A particle in a wavy disc with the harmonics 1, 5 and 6

A hard wall follows (1.5ρ cos t, ρ sin t), with ρ = 1 + 0.15 cos t − 0.05 cos 5t + 0.05 cos 6t. Bound the lowest eigenvalue λ of the continuum −∇² inside.

Bounds, including those on the sums u and v, are rounded outwards (lower ones down, upper ones up). Percentages come from the printed bounds.

The area is 1.520625π, so Faber–Krahn gives λ ≥ 3.803. In polar coordinates, these two sums solve −∇²ψ = k²ψ exactly, for k = 2 and 2.09:

u = J₀(2r) + 0.31 J₁(2r) cos θ + 0.68 J₂(2r) cos 2θ + 0.39 J₃(2r) cos 3θ − 0.79 J₄(2r) cos 4θ − 3.2 J₅(2r) cos 5θ + 13 J₆(2r) cos 6θ
v = J₀(2.09r) + 0.41 J₁(2.09r) cos θ + 0.57 J₂(2.09r) cos 2θ + 0.6 J₃(2.09r) cos 3θ − 0.91 J₄(2.09r) cos 4θ − 2.1 J₅(2.09r) cos 5θ + 8.3 J₆(2.09r) cos 6θ

Along the part of the wall that symmetry doesn't repeat, with each term rounded to three decimals and left out if that gives zero:

t | r, θ | u on the wall | v on the wall
0° | 1.725, 0.0° | −0.373 + 0.049 + 0.316 + 0.148 − 0.155 − 0.243 + 0.307 = 0.049 | −0.392 + 0.038 + 0.253 + 0.240 − 0.201 − 0.189 + 0.245 = −0.006
15° | 1.666, 10.1° | −0.351 + 0.063 + 0.303 + 0.122 − 0.108 − 0.134 + 0.126 = 0.021 | −0.378 + 0.058 + 0.246 + 0.199 − 0.140 − 0.105 + 0.100 = −0.020
30° | 1.563, 21.1° | −0.300 + 0.084 + 0.245 + 0.058 − 0.012 + 0.043 − 0.109 = 0.009 | −0.337 + 0.090 + 0.203 + 0.096 − 0.016 + 0.034 − 0.088 = −0.018
45° | 1.455, 33.7° | −0.228 + 0.096 + 0.126 − 0.022 + 0.067 + 0.119 − 0.117 = 0.041 | −0.274 + 0.110 + 0.107 − 0.036 + 0.088 + 0.094 − 0.094 = −0.005
60° | 1.260, 49.1° | −0.058 + 0.100 − 0.044 − 0.072 + 0.057 + 0.027 + 0.024 = 0.034 | −0.113 + 0.124 − 0.038 − 0.122 + 0.076 + 0.021 + 0.019 = −0.033
75° | 1.031, 68.1° | 0.188 + 0.066 − 0.180 − 0.049 − 0.001 − 0.024 + 0.012 = 0.012 | 0.135 + 0.086 − 0.159 − 0.085 − 0.002 − 0.020 + 0.010 = −0.035
90° | 0.950, 90.0° | 0.282 − 0.224 − 0.022 − 0.012 = 0.024 | 0.232 − 0.199 − 0.030 − 0.010 = −0.007
105° | 1.051, 111.9° | 0.166 − 0.066 − 0.184 + 0.052 − 0.001 + 0.027 + 0.014 = 0.008 | 0.112 − 0.085 − 0.162 + 0.088 − 0.002 + 0.021 + 0.011 = −0.017
120° | 1.146, 130.9° | 0.060 − 0.110 − 0.040 + 0.059 + 0.042 − 0.017 + 0.014 = 0.008 | 0.005 − 0.140 − 0.035 + 0.100 + 0.056 − 0.014 + 0.011 = −0.017
135° | 1.094, 146.3° | 0.117 − 0.144 + 0.103 + 0.012 + 0.026 − 0.034 − 0.024 = 0.056 | 0.062 − 0.185 + 0.090 + 0.020 + 0.035 − 0.027 − 0.020 = −0.025
150° | 1.081, 158.9° | 0.131 − 0.162 + 0.196 − 0.027 − 0.004 − 0.009 − 0.014 = 0.111 | 0.077 − 0.209 + 0.172 − 0.047 − 0.005 − 0.007 − 0.012 = −0.031
165° | 1.278, 169.9° | −0.075 − 0.147 + 0.289 − 0.076 − 0.048 + 0.044 + 0.030 = 0.017 | −0.129 − 0.182 + 0.250 − 0.129 − 0.063 + 0.035 + 0.025 = −0.193
180° | 1.425, 180.0° | −0.205 − 0.122 + 0.327 − 0.110 − 0.089 + 0.111 + 0.112 = 0.024 | −0.253 − 0.142 + 0.277 − 0.183 − 0.118 + 0.088 + 0.091 = −0.240

A fine grid with a bound on the second derivative proves u ≥ 0.0045 and v ≤ −0.0038 on the whole wall. As v(0) = 1, a nodal domain of v lies inside, so λ ≤ 2.09² = 4.3681. If u were negative somewhere inside, that nodal domain would have the level 2², and so by Faber–Krahn an area of at least 1.445π. For r ≤ 0.3, |Jₘ(x)| ≤ (x/2)ᵐ/m! gives u ≥ J₀(0.6) − 0.126 > 0. The remaining area 1.430625π is too small. So u is positive, and by Barta λ ≥ 2² = 4. Linear programs for the coefficients, which must leave a margin for the gaps in the grid, give:

highest order | lower | upper | gap/upper | time
0 | 1.94 | 6.44 | 70% | 0.2 s
1 | 2.31 | 6.41 | 64% | 0.3 s
2 | 3.61 | 4.64 | 22% | 0.5 s
4 | 3.72 | 4.52 | 18% | 0.7 s
7 | 4.09 | 4.28 | 4.4% | 0.8 s
11 | 4.12 | 4.27 | 3.5% | 1.0 s
17 | 4.148 | 4.231 | 2.0% | 1.6 s

The best lower bound, 4.148, beats Faber–Krahn by 9.1%.